Li₃He¹⁰⁺ as a centred triangle, lowest π state: a lower bound from the local energy, built term by term

An electron moves around these fixed nuclei, with positions (x, y, z) in bohr:
  1: charge 2 at (0, 0, 0)
  2: charge 3 at (2.8, 0, 0)
  3: charge 3 at (−1.4, 2.42, 0)
  4: charge 3 at (−1.4, −2.42, 0)
E is the lowest level that is odd in z. In atomic units, without the constant repulsion between the nuclei, H = −∇²/2 + V, where V is the sum over the nuclei of −(charge)/(distance from the nucleus). The lowest such state is χ = z times a positive function, as it has no nodes beyond those that its symmetry forces. Since ∇²χ = 0, ∇²(χf) = χΔf, where Δf = ∇²f + 2∇χ·∇f/χ.
A variational calculation with many Gaussians gives E ≈ −3.418 (computed). The task is to prove a lower bound without a basis set.

Terms that are alike share a coefficient, and are written as sums:
  Σ is over all the nuclei
  Σ_A is over nucleus 1
  Σ_B is over nuclei 2, 3 and 4
  Σ_K is over the pairs (1, 2), (1, 3) and (1, 4), 2.8 apart
Inside a sum, a is the electron's distance from the first nucleus and b from the second. So |∇a| = 1 and Δa = 4/a, and c = ∇a·∇b is the cosine of the angle between the directions to the two nuclei. Also r² = x² + y² + z².

The local energy of φ = χ exp(−S) is
  W = Hφ/φ = V + ΔS/2 − |∇S|²/2.
For any state ψ of this symmetry, integration by parts gives ⟨ψ|H − W|ψ⟩ = ∫|∇ψ − ψ∇φ/φ|²/2 ≥ 0, so E ≥ inf W (Barta's inequality). Here S must be finite inside the region. It may have cusps, but no kink across a surface, which would add a delta function to W. W is concave in the coefficients of S, so optimizing them is a convex problem with one constraint for each configuration, and only a few constraints are active. Adding a multiple of f to S changes W at the rate Δf/2 − ∇S·∇f. It can raise the best bound by at most its coefficient times the sum of these rates, weighted by the active constraints' Lagrange multipliers. Limits are for ε → 0⁺. Where W diverges, the constraint is that its leading coefficient is not negative, and the rates are those of that coefficient. The rates use the printed coefficients. Multipliers and optimized values are only computed. The multipliers add up to 1, apart from those where W diverges, and negligible ones are left out. “Proved” means that W ≥ the bound was verified for all configurations by interval arithmetic on boxes, with 1/r as a coordinate far away, and with each pole bounded through its coefficient. Proved bounds are rounded down, and the gaps and their percentages come from the bounds and E as printed.

Start with S = α Σ_A(a) + β Σ_B(a), a product of orbitals on all the nuclei. W's poles at the nuclei must not be negative, so α ≥ 1 and β ≥ 3/2. But far away all the ∇a are parallel, so |∇S|² tends to at least 121/4, and the best bound is only −121/8. S needs each cusp only near its own nucleus.

Each new term comes from a scan of simple ones, with additive constants sized from the variational calculation. Every candidate in turn is added, with all the coefficients roughly optimized, and one is picked by how close its bound comes to the computed E, with a penalty for a long formula. The other candidates shown are sampled afterwards, favouring those that gain, but leaving out any that beat it or nearly tie. Pairs of the candidates shown are tried too, though some may be skipped. A pair is kept only if it looks clearly better than those tried that include the term picked and have no tiny coefficient. The search also tries dropping a term that it added earlier, or changing any additive constant in it. These tries are reported only when they are adopted.

Round 1. About 130 candidates are tried for a term γf, including these:
  f = Σ_K(ln(5 + ab)), Δf = Σ_K(4a/(b(5 + ab)) + 4b/(a(5 + ab)) + 2c/(5 + ab) − a²/(5 + ab)² − b²/(5 + ab)² − 2abc/(5 + ab)²).
  f = (x³ − 3xy²)/(2 + r²)³, Δf = −66x³/(2 + r²)⁴ + 198xy²/(2 + r²)⁴ + 48r²x³/(2 + r²)⁵ − 144r²xy²/(2 + r²)⁵.
  f = Σ_K(b/(2 + a)), Δf = Σ_K(4/(b(2 + a)) − 4b/(a(2 + a)²) − 2c/(2 + a)² + 2b/(2 + a)³).
  f = Σ_K(ab/(a + b)), Δf = Σ_K(4a/(b(a + b)) + 4b/(a(a + b)) + 2c/(a + b) − 2a(3 + c)/(a + b)² − 2b(3 + c)/(a + b)² + 4ab(1 + c)/(a + b)³).
  f = ln(2 Σ_A(exp(−0.8a)) + Σ_B(exp(−0.8a))).
  f = Σ_K(ab/(0.5 + a + b)), Δf = Σ_K(4a/(b(0.5 + a + b)) + 4b/(a(0.5 + a + b)) + 2c/(0.5 + a + b) − 2a(3 + c)/(0.5 + a + b)² − 2b(3 + c)/(0.5 + a + b)² + 4ab(1 + c)/(0.5 + a + b)³).
With all the coefficients optimized again:
  f | best γ | bound
  Σ_K(ln(5 + ab)) | 2.9 | −3.65
  (x³ − 3xy²)/(2 + r²)³ | no gain (meaning under about 1% of what is left to gain)
  Σ_K(b/(2 + a)) | −4.1 | −4.58
  Σ_K(ab/(a + b)) | 1.9 | −3.84
  ln(2 Σ_A(exp(−0.8a)) + Σ_B(exp(−0.8a))) | −2.0 | −3.46
  Σ_K(ab/(0.5 + a + b)) | 2.2 | −3.80
Keep ln(2 Σ_A(exp(−0.8a)) + Σ_B(exp(−0.8a))), so that S = α Σ_A(a) + β Σ_B(a) + γ ln(2 Σ_A(exp(−0.8a)) + Σ_B(exp(−0.8a))).
With γ = −2, β = 0.3 and α = −0.34, E ≥ −3.465 is proved, which leaves a gap of 0.047 to the computed E.
At the optimum, the active constraints are:
  (1) (−0.08, 0, 1.34), 1.3 from nucleus 1: multiplier 0.94
  (2) (−1.7, 3, 0), 0.65 from nucleus 3: multiplier 0.06

Round 2. About 120 candidates are tried for a term δf, including these:
  f = Σ_B(√(5 + a²)), Δf = Σ_B(5/√(5 + a²) − a²/((5 + a²)√(5 + a²))).
  f = Σ_A(1/(2 + a²)), Δf = Σ_A(8a²/(2 + a²)³ − 10/(2 + a²)²).
  f = ln(0.5 + r²), Δf = 10/(0.5 + r²) − 4r²/(0.5 + r²)².
  f = 1/Σ(a), for which, with m for the sum, ∇m = Σ((1)∇a), Δm = Σ(4/a) and Δf = 2|∇m|²/m³ − Δm/m².
  f = Σ_A(1/(0.5 + a²)), Δf = Σ_A(8a²/(0.5 + a²)³ − 10/(0.5 + a²)²).
  f = ln(0.7 Σ_A(exp(−0.8a)) + Σ_B(exp(−0.8a))).
With all the coefficients optimized again:
  f | rates at (1), (2) | weighted sum | best δ | bound
  Σ_B(√(5 + a²)) | 0.23, −2.3 | 0.078 | 0.23 | −3.446
  Σ_A(1/(2 + a²)) | 0.046, 0.067 | 0.047 | 0.70 | −3.440
  ln(0.5 + r²) | −0.15, −0.91 | −0.20 | −0.23 | −3.437
  1/Σ(a) | 0.0026, 0.020 | 0.0036 | 5.2 | −3.452
  Σ_A(1/(0.5 + a²)) | 0.36, 0.086 | 0.34 | 0.049 | −3.452
  ln(0.7 Σ_A(exp(−0.8a)) + Σ_B(exp(−0.8a))) | 0.11, −0.56 | 0.070 | 0.34 | −3.447
Keep ln(0.5 + r²), so that S = α Σ_A(a) + β Σ_B(a) + γ ln(2 Σ_A(exp(−0.8a)) + Σ_B(exp(−0.8a))) + δ ln(0.5 + r²).
With δ = −0.23, γ = −2.19, β = 0.21 and α = −0.076, E ≥ −3.438 is proved, which leaves a gap of 0.020.
At the optimum, the active constraints are:
  (1) (−1, 0, 1.5), 1.8 from nucleus 1: multiplier 0.39
  (2) (−0.63, 0.93, 1.33), 1.7 from nucleus 1: multiplier 0.26
  (3) (−0.9, 0, 0), 0.90 from nucleus 1: multiplier 0.17
  (4) (−0.7, 0.9, 0), 1.1 from nucleus 1: multiplier 0.09
  (5) (−2, 3.4, 0), 1.1 from nucleus 3: multiplier 0.09

Round 3. About 110 candidates are tried for a term ηf, including these:
  f = Σ_K((a − b)²), Δf = Σ_K(20 − 8a/b − 8b/a − 4c).
  f = Σ_B(1/(0.5 + a²)), Δf = Σ_B(8a²/(0.5 + a²)³ − 10/(0.5 + a²)²).
  f = ln(Σ(1/(3 + a)⁴)), for which, with m for the sum, ∇m = Σ((−4/(3 + a)⁵)∇a), Δm = Σ(20/(3 + a)⁶ − 16/(a(3 + a)⁵)) and Δf = Δm/m − |∇m|²/m².
  f = ln(10 Σ_A(exp(−1.2a)) + Σ_B(exp(−1.2a))).
With all the coefficients optimized again:
  f | rates at (1), (2), (3), (4), (5) | weighted sum | best η | bound
  Σ_K((a − b)²) | 3.7, 2.8, −5.7, −3.5, −6.3 | 0.32 | 0.0061 | −3.4364
  Σ_B(1/(0.5 + a²)) | 0.083, 0.055, −0.075, −0.32, 0.89 | 0.085 | 0.028 | −3.4353
  ln(Σ(1/(3 + a)⁴)) | 0.33, 0.17, −0.63, −0.61, 0.60 | 0.065 | 0.12 | −3.4329
  ln(10 Σ_A(exp(−1.2a)) + Σ_B(exp(−1.2a))) | 0.424, 0.173, −1.36, −1.20, 0.880 | −0.050 | −0.10 | −3.4334
Keep ln(Σ(1/(3 + a)⁴)), so that S = α Σ_A(a) + β Σ_B(a) + γ ln(2 Σ_A(exp(−0.8a)) + Σ_B(exp(−0.8a))) + δ ln(0.5 + r²) + η ln(Σ(1/(3 + a)⁴)).
With η = 0.12, δ = −0.18, γ = −2.27, β = 0.229 and α = −0.138, E ≥ −3.4334 is proved, which leaves a gap of 0.015.
At the optimum, the active constraints are:
  (1) (−0.6, 0, 1.9), 2.0 from nucleus 1: multiplier 0.48
  (2) (−0.7, 1.2, 0.8), 1.6 from nuclei 1 and 3: multiplier 0.37
  (3) (−0.1, 0, 0.6), 0.61 from nucleus 1: multiplier 0.11
  (4) (−1.76, 3.05, 0), 0.73 from nucleus 3: multiplier 0.04

Round 4. About 100 candidates are tried for a term ζf, including these:
  f = Σ_K((a − b)³), Δf = Σ_K(−12a²/b + 48a + 12b²/a − 48b − 12ac + 12bc).
  f = z²/(5 + r²)², Δf = 6/(5 + r²)² − 36z²/(5 + r²)³ + 24r²z²/(5 + r²)⁴.
  f = z²/(5 + r²), Δf = 6/(5 + r²) − 18z²/(5 + r²)² + 8r²z²/(5 + r²)³.
  f = Σ_A(ln(0.5 + a)), Δf = Σ_A(4/(a(0.5 + a)) − 1/(0.5 + a)²).
Two more from the sample are left out, because their weighted sums of rates are unreliable.
With all the coefficients optimized again:
  f | rates at (1), (2), (3), (4) | weighted sum | best ζ | bound
  Σ_K((a − b)³) | −14, 5.0, 44, −54 | −2.2 | −0.00074 | −3.4317
  z²/(5 + r²)² | −0.036, 0.016, 0.022, 0.0099 | −0.0085 | −0.20 | −3.4319
  z²/(5 + r²) | −0.36, 0.16, 0.21, 0.17 | −0.084 | −0.040 | −3.4304
  Σ_A(ln(0.5 + a)) | −0.31, 0.088, 1.5, −0.41 | 0.032 | no gain
Keep z²/(5 + r²), so that S = α Σ_A(a) + β Σ_B(a) + γ ln(2 Σ_A(exp(−0.8a)) + Σ_B(exp(−0.8a))) + δ ln(0.5 + r²) + η ln(Σ(1/(3 + a)⁴)) + ζz²/(5 + r²).
With ζ = −0.04, η = 0.2, δ = −0.1, γ = −2.33, β = 0.265 and α = −0.258, E ≥ −3.4309 is proved, which leaves a gap of 0.013.
At the optimum, the active constraints are:
  (1) (−1.25, 0, 1.36), 1.8 from nucleus 1: multiplier 0.8
  (2) (−0.6, 0, 0), 0.60 from nucleus 1: multiplier 0.08
  (3) (−0.1, 0, 0.6), 0.61 from nucleus 1: multiplier 0.05
  (4) (−0.8, 1.3, 0.6), 1.4 from nucleus 3: multiplier 0.04
  (5) (−1.6, 2.9, 0), 0.52 from nucleus 3: multiplier 0.03

Round 5. About 90 candidates are tried for a term κf, including these:
  f = ln(Σ(exp(−2a))), for which, with m for the sum, ∇m = Σ((−2 exp(−2a))∇a), Δm = Σ((4 − 8/a) exp(−2a)) and Δf = Δm/m − |∇m|²/m².
  f = Σ_K((a − b)⁴), Δf = Σ_K(16(a − b)³/a − 16(a − b)³/b + 24(1 − c)(a − b)²).
  f = Σ_B(ln(2 + a)), Δf = Σ_B(4/(a(2 + a)) − 1/(2 + a)²).
  f = z²/(2 + r²)², Δf = 6/(2 + r²)² − 36z²/(2 + r²)³ + 24r²z²/(2 + r²)⁴.
One more from the sample is left out, because its weighted sum of rates is unreliable.
With all the coefficients optimized again:
  f | rates at (1), (2), (3), (4), (5) | weighted sum | best κ | bound
  ln(Σ(exp(−2a))) | 0.99, −4.3, −4.0, −0.66, −3.5 | 0.12 | 0.018 | −3.4287
  Σ_K((a − b)⁴) | 6.9, −190, −88, −14, −270 | −23 | −0.00042 | −3.4252
  Σ_B(ln(2 + a)) | −0.085, 0.34, 0.22, 0.40, 0.21 | −0.0075 | −0.13 | −3.4298
  z²/(2 + r²)² | −0.0075, 0.54, −0.072, 0.074, 0.018 | 0.037 | no gain
Keep Σ_K((a − b)⁴), so that S = α Σ_A(a) + β Σ_B(a) + γ ln(2 Σ_A(exp(−0.8a)) + Σ_B(exp(−0.8a))) + δ ln(0.5 + r²) + η ln(Σ(1/(3 + a)⁴)) + ζz²/(5 + r²) + κ Σ_K((a − b)⁴).
With κ = −0.0004, ζ = −0.13, η = 0.3, δ = −0.01, γ = −2.373, β = 0.3224 and α = −0.3926, E ≥ −3.4256 is proved, which leaves a gap of 0.0076.

So far, S = −0.3926 Σ_A(a) + 0.3224 Σ_B(a) − 2.373 ln(2 Σ_A(exp(−0.8a)) + Σ_B(exp(−0.8a))) − 0.01 ln(0.5 + r²) + 0.3 ln(Σ(1/(3 + a)⁴)) − 0.13z²/(5 + r²) − 0.0004 Σ_K((a − b)⁴)
gives E ≥ −3.4256. The gap is 0.22% of the binding energy, −E.

The search went further. Those steps are left out, as each gained little or was not proved, but they did lead to a better bound. The best one proved is E ≥ −3.4237, which leaves a gap of 0.0057, and comes from
  S = −0.4185 Σ_A(a) + 0.332 Σ_B(a) − 2.382 ln(2 Σ_A(exp(−0.8a)) + Σ_B(exp(−0.8a))) + 0.31 ln(Σ(1/(3 + a)⁴)) − 0.15z²/(5 + r²) − 0.00048 Σ_K((a − b)⁴) + 0.023(x³ − 3xy²)/(2 + r²)³ − 0.004z²/(0.5 + r²)².